Raising a 2-RDM bound without knowing the answer: 10 electrons in 8 orbitals of difluorosilylene with its F1–Si and Si–F3 bonds stretched to 3.15 Å

Difluorosilylene (F₂Si, SMILES F[Si]F, with its heavy atoms numbered from the left), with its F1–Si and Si–F3 bonds stretched from 1.62 to 3.15 Å. It lies in the yz plane. We keep 10 electrons in 8 atom-centred combinations of RHF/cc-pVDZ orbitals, and freeze the other 22. They are 1 = s(Si), 2 = p(F1), 3 = px(F3), 4 = p(F1→Si), 5 = p(Si→F1), 6 = p(Si→F3), 7 = p(F3→Si), 8 = px(Si).

H = Σ h_pq E_pq + ½ Σ (pq|rs)(E_pq E_rs − δ_qr E_ps), where E_pq = a_p†a_q + b_p†b_q, and a and b annihilate up and down electrons. Our bounds are for this finite model, defined by these rounded integrals, with h_pq = h_qp, (pq|rs) = (qp|rs) = (rs|pq) and all others zero. Repulsion integrals under 2 were replaced by their mean field. All energies are in millihartree.
h11 = −2607, h22 = −3453, h33 = −3450, h44 = −3472, h55 = −2334, h66 = −2333, h77 = −3472, h88 = −2244, h12 = 1, h14 = 6, h15 = −136, h16 = −136, h17 = 6, h26 = 2, h38 = 6, h56 = −20, h67 = 1
(11|11) = 442, (11|22) = 160, (11|33) = 160, (11|44) = 169, (11|55) = 379, (11|66) = 379, (11|77) = 169, (11|88) = 384, (22|22) = 887, (22|33) = 116, (22|44) = 786, (22|55) = 189, (22|66) = 159, (22|77) = 118, (22|88) = 160, (33|33) = 887, (33|44) = 118, (33|55) = 159, (33|66) = 189, (33|77) = 786, (33|88) = 160, (44|44) = 862, (44|55) = 202, (44|66) = 167, (44|77) = 120, (44|88) = 168, (55|55) = 375, (55|66) = 330, (55|77) = 167, (55|88) = 331, (66|66) = 375, (66|77) = 202, (66|88) = 331, (77|77) = 862, (77|88) = 167, (88|88) = 374
(15|15) = 77, (16|16) = 77, (18|18) = 82, (24|24) = 44, (37|37) = 44, (45|45) = 3, (56|56) = 22, (58|58) = 21, (67|67) = 3, (68|68) = 21
(11|14) = −2, (11|15) = −10, (11|16) = −10, (11|17) = −2, (11|38) = −2, (11|45) = −6, (11|67) = −6, (22|14) = −5, (22|15) = 32, (22|26) = −4, (22|45) = −11, (22|56) = 3, (33|16) = 32, (33|17) = −5, (33|38) = −4, (33|56) = 3, (33|67) = −11, (44|14) = −5, (44|15) = 36, (44|26) = −3, (44|45) = −11, (44|56) = 3, (55|15) = 18, (55|16) = 3, (55|17) = −2, (55|67) = −3, (66|14) = −2, (66|15) = 3, (66|16) = 18, (66|45) = −3, (77|16) = 36, (77|17) = −5, (77|38) = −3, (77|56) = 3, (77|67) = −11, (88|14) = −2, (88|15) = 4, (88|16) = 4, (88|17) = −2, (88|45) = −3, (88|67) = −3
(14|15) = −3, (15|45) = 6, (15|56) = 4, (15|57) = −2, (16|17) = −3, (16|46) = −2, (16|56) = 4, (16|67) = 6, (18|48) = −2, (18|58) = 5, (18|68) = 5, (18|78) = −2

We want a good lower bound on the energy E of the lowest singlet, and will compare with a trial state only at the end. The variational 2-RDM (two-electron reduced density matrix) lower bound, or bootstrap, is a semidefinite program. Its unknowns are the one- and two-body moments (expectation values), and it minimizes ⟨H⟩ under conditions that the true state meets. The moments that it finds, the minimizer, need not be those of any state. They can be taken real, and averaged over spin rotations and the changes of orbitals' signs that leave H unchanged. We start with the sum rules ⟨N⟩ = 10, ⟨E_pq N⟩ = 10⟨E_pq⟩ and ⟨S²⟩ = 0, and with ⟨O†O⟩ ≥ 0 for every O that removes two electrons (the P condition), adds two (Q) or moves one (G). At each step we try further conditions, going on to larger ones, up to a limit, if none gains much. We shortlist them by their results, and from that list keep the cheapest that gains at least three quarters as much as the best.

For orbital 1, say, α1 = a1†a1, β1 = b1†b1, α1′ = 1 − α1, n1 = E11, m1 = 2 − n1, q1 = n1 − 1, S1 is its spin, and z1, s1 and d1 project on zero, single and double occupation. Numbers are computed in floating point unless they are called proved. Proved bounds are rounded outwards. Unproved energies and gains can be off by 1 in their last digit, as we round them so that they add up. Working uses the printed numbers, an expectation value given without working uses the unrounded moments, and a 0 may be a small number rounded.

Step 1. P, Q and G give −18649.296. We show a few of the moments, rounded, in units of 10⁻⁴.
moment | meaning | minimizer
q7 | excess electrons in p(F3→Si) | 3796
q6 | excess electrons in p(Si→F3) | −3385
q4 | excess electrons in p(F1→Si) | 2758
q6q7 | excess electrons in p(Si→F3) times excess electrons in p(F3→Si) | −3682
q4q5 | excess electrons in p(F1→Si) times excess electrons in p(Si→F1) | −2756
q7n8 | excess electrons in p(F3→Si) times electrons in px(Si) | 1790
S4·S5 | spin correlation of p(F1→Si) and p(Si→F1) | −5010
S6·S7 | spin correlation of p(Si→F3) and p(F3→Si) | −4268
S4·S6 | spin correlation of p(F1→Si) and p(Si→F3) | −990
E54 | an electron from p(F1→Si) to p(Si→F1) | 6068
E76 | an electron from p(Si→F3) to p(F3→Si) | 5563
E81² | a pair from s(Si) to px(Si) | −2871

Erdahl's T1 condition is ⟨O†O + OO†⟩ ≥ 0 for any sum O of products of three annihilators. The three-body terms cancel. T2 is like T1, but for products of a creator followed by two annihilators. The negative eigenvalues of the whole T1 matrix, over spin orbitals, add up to −6906 in those units, with most weight on products of the orbitals 168 (11%), 158 (9%), 156 (9%) and 457 (5%). Those of T2 add up to −41149, led by 1†16 (2%), 1†15 (2%), 7†18 (2%) and 4†16 (2%).

To find the numbered tests, we scan thousands of simple inequalities at the minimizer, and pick a few that it breaks, favouring short ones with a large estimated gain.

(1) The spin of s(Si) can't pair fully with px(F3), p(F1→Si) and p(F3→Si) at once. They have spin j ≤ 3/2, and its product with a spin ½ is at least −(j + 1)/2. So S1·(S3 + S4 + S7) ≥ −(5/4) s1.
⟨(5/4) s1 + S1·S3 + S1·S4 + S1·S7⟩ = (5/4)(93) + (−66) + (−93) + (−101) ≈ −144, which is impossible.

(2) An odd number of electrons in px(F3) and p(F3→Si) leaves a net spin. With Y = m3 − q7 and T = 2 S1 + S3 + S7, Y + 2Tz is odd, so its square is at least 1, and averaging over rotations gives 3Y² + 4T² ≥ 3.
⟨Y²⟩ = ⟨1 + m3 + 2 z3 − s7 − 2 m3q7⟩ = 10000 + 1527 + 2(0) − 6183 − 2(1518) = 2308
⟨T²⟩ = ⟨3 s1 + ¾ s3 + ¾ s7 + 4 S1·S3 + 4 S1·S7 + 2 S3·S7⟩ = 3(93) + ¾(1527) + ¾(6183) + 4(−66) + 4(−101) + 2(1) = 5395.5
⟨3Y² + 4T² − 3⟩ = 3(2308) + 4(5395.5) − 30000 = −1494, which is impossible.

(3) The spin of p(Si→F1) can couple to s(Si) only while that holds one electron, and S1·S5 is −¾ in a singlet and ¼ in a triplet. So S1·S5 ≤ ¼ s1.
⟨¼ s1 − S1·S5⟩ = ¼(93) − 84 ≈ −61, which is impossible.

T2′ extends T2 by letting each of its two squares add its own single annihilators, on any of the same orbitals, to O. Braces limit O to some orbitals. Three sets in braces give the orbitals for each of O's three factors. Doublet or quartet limits O to that spin. We can ask that a few orbitals have a positive reduced density matrix, with only the electron numbers and spins that the other orbitals can complete. Its higher moments are new unknowns, shared with any other condition on those orbitals.
A condition's cost is its number of Lagrange multipliers: one for an equation or inequality, and r(r + 1)/2 for each spin block with r rows, which makes 6304 for P, Q and G. Its least eigenvalue is that of its matrix at the current minimizer, in the moments' units, with a row for each distinct product of operators. Its gain is the rise in the bound when we add it and solve again. A density matrix has a row for each allowed state. Higher moments are chosen to make the least eigenvalue as large as possible, even where kept conditions share them.
To search for good orbitals for a type of condition, we estimate the gains of many choices, solve with up to three of the most promising, and list the best. Other candidates may just take the orbitals of a numbered test. In all we solve with 15 conditions, and list 10.
condition | cost | least eigenvalue | gain
(3) alone | 1 | – | 0.148
(2) alone | 1 | – | 0.172
(1) alone | 1 | – | 0.296
T1 on {1,4,5} | 37 | −166 | 0.253
(3) for every choice of orbitals | 56 | – | 0.296
density matrix of {1,4,5} | 105 | −21 | 2.037
(2) for every choice of orbitals | 168 | – | 0.274
quartet T2 on {1,4,5,6} | 300 | −205 | 2.154
T2′ on {1,4,5}†{1}{4,5,7} | 396 | −170 | 1.859
doublet T1 on {4,5}{1,5,6}{1,4,6,7} | 435 | −259 | 0.835
We keep the density matrix of {1,4,5}, and the bound rises to −18647.259.

Step 2. From here on we mostly pick moments that have changed a lot, or that a test below depends on.
moment | meaning | last minimizer | minimizer
m1 | holes in s(Si) | 977 | 879
S1·S2 | spin correlation of s(Si) and p(F1) | −17 | −25
S1·S5 | spin correlation of s(Si) and p(Si→F1) | 84 | 2
S4·S8 | spin correlation of p(F1→Si) and px(Si) | −368 | −201
E61 | an electron from s(Si) to p(Si→F3) | 506 | 656

The negative eigenvalues of T1 add up to −5559, led by 158 (10%), 168 (10%), 156 (9%) and 167 (4%). Those of T2 add up to −37100, led by 1†16 (3%), 1†17 (2%), 1†15 (2%) and 7†18 (2%).

(4) The spin of s(Si) can't pair fully with p(F1), px(F3) and p(F3→Si) at once. They have spin j ≤ 3/2. So S1·(S2 + S3 + S7) ≥ −(5/4) s1.
⟨(5/4) s1 + S1·S2 + S1·S3 + S1·S7⟩ = (5/4)(103) + (−25) + (−56) + (−93) ≈ −45, which is impossible.

(5) This tests the amplitude for moving an electron from p(Si→F3) to p(F3→Si) with the T2 operators u = b1†a1a7, v = b6†a1a6 and w = b6†a1a7, writing (u,v) for ⟨u†v + vu†⟩.
(u,u) = ⟨α1β1′α7 + α1′β1α7′⟩ = ⟨½ m1 − z1 + ⅔ S1·S7⟩ = ½(879) − 388 + ⅔(−93) = −10.5, which is already impossible
(v,v) = ⟨α1α6β6′ + α1′α6′β6⟩ = ⟨½ s6 + ⅔ S1·S6⟩ = ½(6086) + ⅔(48) = 3075
(w,w) = ⟨α1β6′α7 + α1′β6α7′⟩ = ⟨¼ − ¼ q6 + ¼ q7 + ¼ m1q6 − ¼ m1q7 − ¼ q6q7 + ⅓ S1·S6 + ⅓ S1·S7 + ⅓ S6·S7⟩ = 2500 − ¼(−3481) + ¼(3804) + ¼(274) − ¼(320) − ¼(−3672) + ⅓(48) + ⅓(−93) + ⅓(−4300) ≈ 3779
(u,v) = ⟨−a7†b6†b1a6⟩ = ⟨−⅙ E71 − ⅙ E71q6 − ⅓ E61E76⟩ = −⅙(61) − ⅙(72) − ⅓(−564) ≈ 166
(u,w) = ⟨b6†b1α1′ − b6†b1α7⟩ = ⟨−⅓ E61 + ½ E61m1 − ⅓ E61q7 − ⅙ E71E67⟩ = −⅓(656) + ½(−72) − ⅓(139) − ⅙(−859) ≈ −158
(v,w) = ⟨a7†a6 − a7†a6α1′ − a7†a6β6⟩ = ⟨½ E76m6 − ⅙ E76m1 − ⅙ E71E16⟩ = ½(5348) − ⅙(−236) − ⅙(−61) = 2723.5
For O = 5u − v + w, (O,O) = 25(−10.5) + 3075 + 3779 − 10(166) + 10(−158) − 2(2723.5) = −2095.5, which is impossible.

(6) W = S1·S7 − 3 S1·S8 vanishes unless s(Si) has an unpaired electron. If only orbital 7 has one too, W ≥ −¾, and if only 8 has, W ≥ −¾. If both have, W is −½ in the quartet and ½ ± ½√13 in the doublets. So, rounding down, W ≥ −(11/8) s1.
⟨(11/8) s1 + S1·S7 − 3 S1·S8⟩ = (11/8)(103) + (−93) − 3(67) ≈ −152, which is impossible.

We solve with 15 conditions, and list 10.
condition | cost | least eigenvalue | gain
(4) alone | 1 | – | 0.050
(6) alone | 1 | – | 0.148
(5) with any coefficients | 6 | −80 | 0.482
T2 on {1,6}†{1}{6,7} | 46 | −107 | 0.735
density matrix of {1,7,8} | 105 | −7.4 | 0.304
density matrix of {1,6,7} | 105 | −19 | 1.910
T2′ on {1,6,7}†{1}{6,7} | 192 | −149 | 1.450
T1 on {1,6,7,8} | 220 | −162 | 0.499
quartet T2 on {1,5,6,7} | 300 | −193 | 1.897
doublet T1 on {1,6}{1,7,8}{4,5,6,7,8} | 820 | −224 | 1.538
We keep the density matrix of {1,6,7}, and the bound rises to −18645.349.

Step 3.
moment | meaning | last minimizer | minimizer
m1 | holes in s(Si) | 879 | 789
S1·S6 | spin correlation of s(Si) and p(Si→F3) | 48 | −24
S1·S8 | spin correlation of s(Si) and px(Si) | 67 | 80
S4·S6 | spin correlation of p(F1→Si) and p(Si→F3) | −971 | −812
E51 | an electron from s(Si) to p(Si→F1) | 356 | 503

The negative eigenvalues of T1 add up to −4933, led by 158 (10%), 168 (9%), 156 (7%) and 178 (5%). Those of T2 add up to −33486, led by 1†15 (2%), 1†16 (2%), 1†14 (2%) and 4†45 (2%).

(7) W = S1·S3 − 3 S1·S8 vanishes unless s(Si) has an unpaired electron. If only orbital 3 has one too, W ≥ −¾, and if only 8 has, W ≥ −¾. If both have, W is −½ in the quartet and ½ ± ½√13 in the doublets. So, rounding down, W ≥ −(11/8) s1.
⟨(11/8) s1 + S1·S3 − 3 S1·S8⟩ = (11/8)(115) + (−59) − 3(80) ≈ −141, which is impossible.

We solve with 12 conditions, and list 7.
condition | cost | least eigenvalue | gain
(7) alone | 1 | – | 0.104
quartet T2 on {1,4,5,6} | 300 | −106 | 0.716
(7) for every choice of orbitals | 336 | – | 0.119
T1 on {1,5,6,7,8} | 875 | −147 | 0.632
density matrix of {1,5,6,7} | 902 | −4.1 | 1.584
doublet T1 on {1,4,6}{1,5,6}{1,5,7,8} | 990 | −170 | 0.878
T2′ on {1,5}†{1,6,7}{4,5,6} | 1126 | −136 | 0.721
We keep the density matrix of {1,5,6,7}, and the bound rises to −18643.765.

Step 4.
moment | meaning | last minimizer | minimizer
d8 | px(Si) doubly occupied | 180 | 226
m1 | holes in s(Si) | 789 | 745
S6·S8 | spin correlation of p(Si→F3) and px(Si) | 79 | 148
S7·S8 | spin correlation of p(F3→Si) and px(Si) | −116 | −192
E76 | an electron from p(Si→F3) to p(F3→Si) | 5604 | 5685

The negative eigenvalues of T1 add up to −3607, led by 158 (12%), 168 (10%), 156 (7%) and 467 (5%). Those of T2 add up to −25403, led by 4†45 (2%), 1†16 (2%), 5†45 (2%) and 1†15 (2%).

(8) An odd number of electrons in p(F1), px(F3) and p(F3→Si) leaves a net spin. With Y = m2 + m3 − q7 and T = S2 + S3 + S7 + 2 S8, Y + 2Tz is odd, so 3Y² + 4T² ≥ 3.
⟨Y²⟩ = ⟨1 + m2 + m3 + 2 z2 + 2 z3 − s7 + 2 m2m3 − 2 m2q7 − 2 m3q7⟩ = 2591
⟨T²⟩ = ⟨¾ s2 + ¾ s3 + ¾ s7 + 3 s8 + 2 S2·S3 + 2 S2·S7 + 4 S2·S8 + 2 S3·S7 + 4 S3·S8 + 4 S7·S8⟩ = 5160
⟨3Y² + 4T² − 3⟩ = 3(2591) + 4(5160) − 30000 = −1587, which is impossible.

(9) This tests the spins and occupations of s(Si) and px(Si) with the T2′ operators u = b1†a1b8, v = α1′a8, w = β1′a8 and x = b1†a1b3.
(u,u) = ⟨α1β1′β8 + α1′β1β8′⟩ = ⟨½ m1 − z1 − ⅔ S1·S8⟩ = ½(745) − 319 − ⅔(76) ≈ 2.8
(v,v) = ⟨α1′α8 + α1′α8′⟩ = ⟨½ m1⟩ = ½(745) = 372.5
(w,w) = ⟨β1′α8 + β1′α8′⟩ = ⟨½ m1⟩ = ½(745) = 372.5
(x,x) = ⟨α1β1′β3 + α1′β1β3′⟩ = ⟨½ m1 − z1 − ⅔ S1·S3⟩ = ½(745) − 319 − ⅔(−59) ≈ 93
(u,v) = ⟨−a1†b8†b1a8⟩ = ⟨⅔ S1·S8⟩ = ⅔(76) ≈ 51
(u,w) = ⟨a1†b8†b1a8⟩ = ⟨−⅔ S1·S8⟩ = −⅔(76) ≈ −51
(u,x) = ⟨−b8†b3α1′ + b8†b3β1′⟩ = ⟨−⅙ E83m1 + ⅓ E81E13⟩ = −⅙(−56) + ⅓(−88) = −20
(v,w) = ⟨α1′β1′⟩ = ⟨z1⟩ = 319
(v,x) = ⟨−a8†b1†b3a1⟩ = ⟨⅙ E83m1 − ⅓ E81E13⟩ = ⅙(−56) − ⅓(−88) = 20
(w,x) = ⟨a8†b1†b3a1⟩ = ⟨−⅙ E83m1 + ⅓ E81E13⟩ = −⅙(−56) + ⅓(−88) = −20
For O = 4u − 2v + 2w + x, (O,O) = 16(2.8) + 4(372.5) + 4(372.5) + 93 − 16(51) + 16(−51) + 8(−20) − 8(319) − 4(20) + 4(−20) ≈ −1386, which is impossible.

We solve with 15 conditions, and list 10.
condition | cost | least eigenvalue | gain
(8) alone | 1 | – | 0.046
T1 on {1,5,6,8} | 220 | −145 | 0.307
(9) for every choice of orbitals | 336 | – | 0.123
T2′ on {1,3,8} | 606 | −84 | 0.207
density matrix of {1,6,7,8} | 902 | −2.8 | 1.054
density matrix of {2,3,7,8} | 902 | −1.6 | 0.141
doublet T1 on {1,4,6}{1,5,6}{1,5,7,8} | 990 | −184 | 0.506
T2′ on {1,4,6,7}†{1,6}{3,8} | 1126 | −117 | 0.578
doublet T1 on {1,6,8}{3,5,8}{1,4,5,6} | 1225 | −198 | 0.634
quartet T2 on {1,4,5,6,7} | 1275 | −144 | 0.814
We keep the density matrix of {1,6,7,8}, and the bound rises to −18642.711.

Step 5.
moment | meaning | last minimizer | minimizer
n8 | electrons in px(Si) | 1871 | 1782
s4 | p(F1→Si) singly occupied | 7103 | 7068
S6·S8 | spin correlation of p(Si→F3) and px(Si) | 148 | 41
S7·S8 | spin correlation of p(F3→Si) and px(Si) | −192 | −81
E51 | an electron from s(Si) to p(Si→F1) | 379 | 419

The negative eigenvalues of T1 add up to −2565, led by 158 (14%), 156 (7%), 258 (6%) and 467 (6%). Those of T2 add up to −19324, led by 5†45 (2%), 4†45 (2%), 5†67 (2%) and 1†15 (2%).

(10) This tests the amplitude for moving an electron from p(F1→Si) to p(Si→F1) with the T2 operators u = b4†a4a5, v = b5†a4a5, w = b3†a3a5 and x = b7†a5a7.
(u,u) = ⟨α4β4′α5 + α4′β4α5′⟩ = ⟨½ s4 + ⅔ S4·S5⟩ = 77
(v,v) = ⟨α4α5β5′ + α4′α5′β5⟩ = ⟨½ s5 + ⅔ S4·S5⟩ = 80
(w,w) = ⟨α3β3′α5 + α3′β3α5′⟩ = ⟨½ m3 − z3 + ⅔ S3·S5⟩ = 480
(x,x) = ⟨α5α7β7′ + α5′α7′β7⟩ = ⟨½ s7 + ⅔ S5·S7⟩ = 2671
(u,v) = ⟨b5†b4 − b5†b4α4 − b5†b4α5⟩ = ⟨−½ E54n5 + ½ E54m4⟩ = 35
(u,w) = ⟨−a3†b4†b3a4⟩ = ⟨⅔ S3·S4⟩ = 90
(u,x) = ⟨a4†b7†b4a7⟩ = ⟨−⅔ S4·S7⟩ = −460
(v,w) = ⟨−a3†b5†b3a4⟩ = ⟨⅙ E54m3 − ⅓ E53E34⟩ = −67
(v,x) = ⟨a7†b5†b7a4⟩ = ⟨⅙ E54 + ⅙ E54q7 + ⅓ E74E57⟩ = 217
(w,x) = ⟨a3†b7†b3a7⟩ = ⟨−⅔ S3·S7⟩ = −1
For O = 4u − 3v − w + x, (O,O) = 16(77) + 9(80) + 480 + 2671 − 24(35) − 8(90) + 8(−460) + 6(−67) − 6(217) − 2(−1) = −1839, which is impossible.

(11) This tests the spins and occupations of s(Si), p(Si→F1) and px(Si) with the T1 operators u = a1a5b8 and v = a1b5a8.
(u,u) = ⟨α1α5β8 + α1′α5′β8′⟩ = ⟨¼ m1 + ¼ n8 − ¼ m1q5 − ¼ m1n8 + ¼ q5n8 + ⅓ S1·S5 − ⅓ S1·S8 − ⅓ S5·S8⟩ = ¼(688) + ¼(1782) − ¼(234) − ¼(945) + ¼(−589) + ⅓(−7) − ⅓(11) − ⅓(267) = 80.5
(v,v) = ⟨α1β5α8 + α1′β5′α8′⟩ = ⟨¼ m1 + ¼ n8 − ¼ m1q5 − ¼ m1n8 + ¼ q5n8 − ⅓ S1·S5 + ⅓ S1·S8 − ⅓ S5·S8⟩ = ¼(688) + ¼(1782) − ¼(234) − ¼(945) + ¼(−589) − ⅓(−7) + ⅓(11) − ⅓(267) = 92.5
(u,v) = ⟨−a5†b8†b5a8⟩ = ⟨⅔ S5·S8⟩ = ⅔(267) = 178
For O = u − v, (O,O) = 80.5 + 92.5 − 2(178) = −183, which is impossible.

We solve with 14 conditions, and list 9.
condition | cost | least eigenvalue | gain
(11) alone | 1 | – | 0.081
T1 on {1,5,8} | 37 | −98 | 0.098
T1 on {1,3,5,6,8} | 875 | −133 | 0.204
density matrix of {3,4,5,7} | 902 | −2.3 | 0.436
density matrix of {4,5,6,8} | 902 | −3.6 | 0.418
quartet T2 on {1,4,5,6,7} | 1275 | −106 | 0.622
quartet T2 on {1,4,5,6,8} | 1275 | −77 | 0.303
T2′ on {1,5,6,7}†{1,5}{4,5,6} | 1695 | −62 | 0.286
doublet T1 on {1,3,6,7}{1,4,5,8}{1,4,5,8} | 1830 | −162 | 0.450
We keep quartet T2 on {1,4,5,6,7}, and the bound rises to −18642.089.

We stop here, as the conditions' gains have become small next to their total so far.

How much is still missing? The bound has risen by 7.207, while the sum of T2's negative eigenvalues, in units of 10⁻³, has gone from −4115 to −1399. But that sum can't see what T2 itself misses, so a small one doesn't mean a small gap. To know, we need an upper bound.
A configuration lists the number of electrons in each orbital. The upper bound comes from a trial state, here the lowest singlet eigenvector, at −18635.343. Its main configurations, with their weights rounded down, are 22211110 48.4%, 22211020 19.5%, 22220110 18.3%, 22111021 4.2%, 22220020 3.5%, 22120021 1.9%. So the gap was 13.953 and is now 6.746, with 52% of it closed.

These five additions cost 3289. Leaving out each addition in turn would lose 0.371, 0.000, 0.481, 0.862 and 0.622. So the density matrix of {1,6,7} could now be dropped. For comparison, P, Q and G would leave 9.466 with all of T1 at a cost of 15792, or 1.074 with all of T2′ at a cost of 164856.

For the conditions that we kept, the Lagrange multipliers write H as a constant plus terms with nonnegative expectation values (a sum-of-squares certificate, too long to print). Rounding them and the trial state, checking in exact arithmetic and rounding the result outwards proves −18642.090 ≤ E ≤ −18635.342.
Evaluating the certificate in the trial state shows where the remaining gap is, rounded so as to add up: 0.061 in P, 1.599 in Q, 4.068 in G, 0.174 in the density matrix of {1,4,5}, 0.195 in the density matrix of {1,5,6,7}, 0.211 in the density matrix of {1,6,7,8} and 0.438 in quartet T2 on {1,4,5,6,7}. The other condition has under 0.001.